Ground-state bootstrap of three planar rotors with antiferromagnetic coupling

The angles φⱼ have period 2π, and nⱼ = −i ∂/∂φⱼ has no cut-off. H = 2n₁² + n₂² + n₃² + V, with
  V = 4 cos(φ₁ − φ₃) + 4 cos(φ₁ − φ₂) + 4 cos(φ₂ − φ₃) − 4 cos 3φ₂.
Bound the ground energy E₀ on both sides.

Bounds are rounded outwards (lower ones down, upper ones up). Gaps and growth factors come from the printed numbers.

The ground state is invariant under (φ₁, φ₂, φ₃) → (−φ₁, −φ₂, −φ₃). For an angle θ, write i[H, θ] = 2κm with [θ, m] = i, and V′ = i[m, V]. The stationarity of m sin tθ is the recursion 2κt⟨m cos tθ m⟩ = ⟨V′ sin tθ⟩ − ½κt³⟨cos tθ⟩. For instance, at t = 1:
  θ = φ₁ − φ₃: κ = 3, m = (2n₁ − n₃)/3, V′ = (−12 sin(φ₁ − φ₃) − 8 sin(φ₁ − φ₂) − 4 sin(φ₂ − φ₃))/3
    ⟨m cos θ m⟩ = (−12 − 9⟨cos(φ₁ − φ₃)⟩ − 4⟨cos(φ₁ − φ₂)⟩ − 8⟨cos(φ₂ − φ₃)⟩ + 12⟨cos(2φ₁ − 2φ₃)⟩ + 8⟨cos(2φ₁ − φ₂ − φ₃)⟩ + 4⟨cos(φ₁ + φ₂ − 2φ₃)⟩)/36
  θ = φ₁ − φ₂: κ = 3, m = (2n₁ − n₂)/3, V′ = (−8 sin(φ₁ − φ₃) − 12 sin(φ₁ − φ₂) + 4 sin(φ₂ − φ₃) − 12 sin 3φ₂)/3
    ⟨m cos θ m⟩ = (−12 − 4⟨cos(φ₁ − φ₃)⟩ − 9⟨cos(φ₁ − φ₂)⟩ − 8⟨cos(φ₂ − φ₃)⟩ + 12⟨cos(φ₁ + 2φ₂)⟩ + 8⟨cos(2φ₁ − φ₂ − φ₃)⟩ + 12⟨cos(2φ₁ − 2φ₂)⟩ + 4⟨cos(φ₁ − 2φ₂ + φ₃)⟩ − 12⟨cos(φ₁ − 4φ₂)⟩)/36

For a real periodic F, H is the local energy ε = (H exp F)/exp F plus a positive form in the operators ∂ⱼ − ∂ⱼF. Take
  F = −0.47 cos(φ₁ − φ₃) − 0.58 cos(φ₁ − φ₂) − 0.66 cos(φ₂ − φ₃) + 0.28 cos 3φ₂
  ∂₁F = 0.47 sin(φ₁ − φ₃) + 0.58 sin(φ₁ − φ₂)
  ∂₂F = −0.58 sin(φ₁ − φ₂) + 0.66 sin(φ₂ − φ₃) − 0.84 sin 3φ₂
  ∂₃F = −0.47 sin(φ₁ − φ₃) − 0.66 sin(φ₂ − φ₃)
  ε = −1.62435 + 2.2072 cos(φ₁ − φ₃) + 1.9498 cos(φ₁ − φ₂) + 2.1348 cos(φ₂ − φ₃) + 0.4872 cos(φ₁ + 2φ₂) − 1.48 cos 3φ₂ + 0.5544 cos(2φ₂ + φ₃) + 0.33135 cos(2φ₁ − 2φ₃) + 0.5452 cos(2φ₁ − φ₂ − φ₃) + 0.5046 cos(2φ₁ − 2φ₂) + 0.3102 cos(φ₁ + φ₂ − 2φ₃) + 0.3828 cos(φ₁ − 2φ₂ + φ₃) + 0.4356 cos(2φ₂ − 2φ₃) − 0.4872 cos(φ₁ − 4φ₂) − 0.5544 cos(4φ₂ − φ₃) + 0.3528 cos 6φ₂
A sum of squares proves ε ≥ −5.5, so E₀ ≥ −5.5.

At level L, an operator O combines products of up to L of V's exponentials, and of up to L − 1 with one nⱼ. Every state has ⟨O†O⟩ ≥ 0, and the ground state is stationary and has ⟨O†[H, O]⟩ ≥ 0 too. The least and greatest ⟨H⟩ that they allow bound E₀, by exactly checked semidefinite duals. The gap is from the lower bound to the best trial energy, relative to the energy gained from V, −E₀ ≈ 3.92.

L | operators | lower, from ⟨O†O⟩ alone | lower | upper | gap | seconds
1 | 12 | −5.17 | −4.58 | none | 0.17 | 0.1
2 | 62 | −4.04 | −3.957 | 0.75 | 0.0097 | 6

Trial states give E₀ ≤ −3.15 (a product state) and E₀ ≤ −3.919 (all |nⱼ| ≤ 13). With constraints left out at level 2:

restriction | lower | distance from the best trial energy grows by
⟨O†[H, O]⟩ ≥ 0 only at level 1, stationarity kept | −4.009 | ×2.4
no product of two exponentials | −4.08 | ×4.2
no new operator uses φ₁ − φ₃ | −4.002 | ×2.2
no new operator uses φ₁ − φ₂ | −4.03 | ×2.9
no new operator uses φ₂ − φ₃ | −4.03 | ×2.9

The constraints bound other means too. The last two columns are uncertified.

mean of | certified at level 2, with ⟨H⟩ ≤ the trial energy | an optimum of ⟨O†O⟩ ≥ 0 at level 1 | product state
cos(φ₁ − φ₂) | [−0.38, −0.20] | −0.37 | −0.33
cos(φ₁ − φ₃) | [−0.30, −0.13] | −0.31 | −0.13
cos(φ₂ − φ₃) | [−0.58, −0.41] | −0.50 | −0.51
cos 3φ₂ | [0.385, 0.476] | 0.52 | 0.50
n₁² | [0.157, 0.254] | 0.22 | 0.31
n₁n₂ | [−0.119, −0.032] | −0.042 | 0 within 10⁻⁴
n₃² | [0.28, 0.44] | 0.32 | 0.56

The harmonic approximation min V + ½Σω, with min V ≈ −10 and ω ≈ 2.14, 4.33, 8.98, gives −2.275, which is provably too high.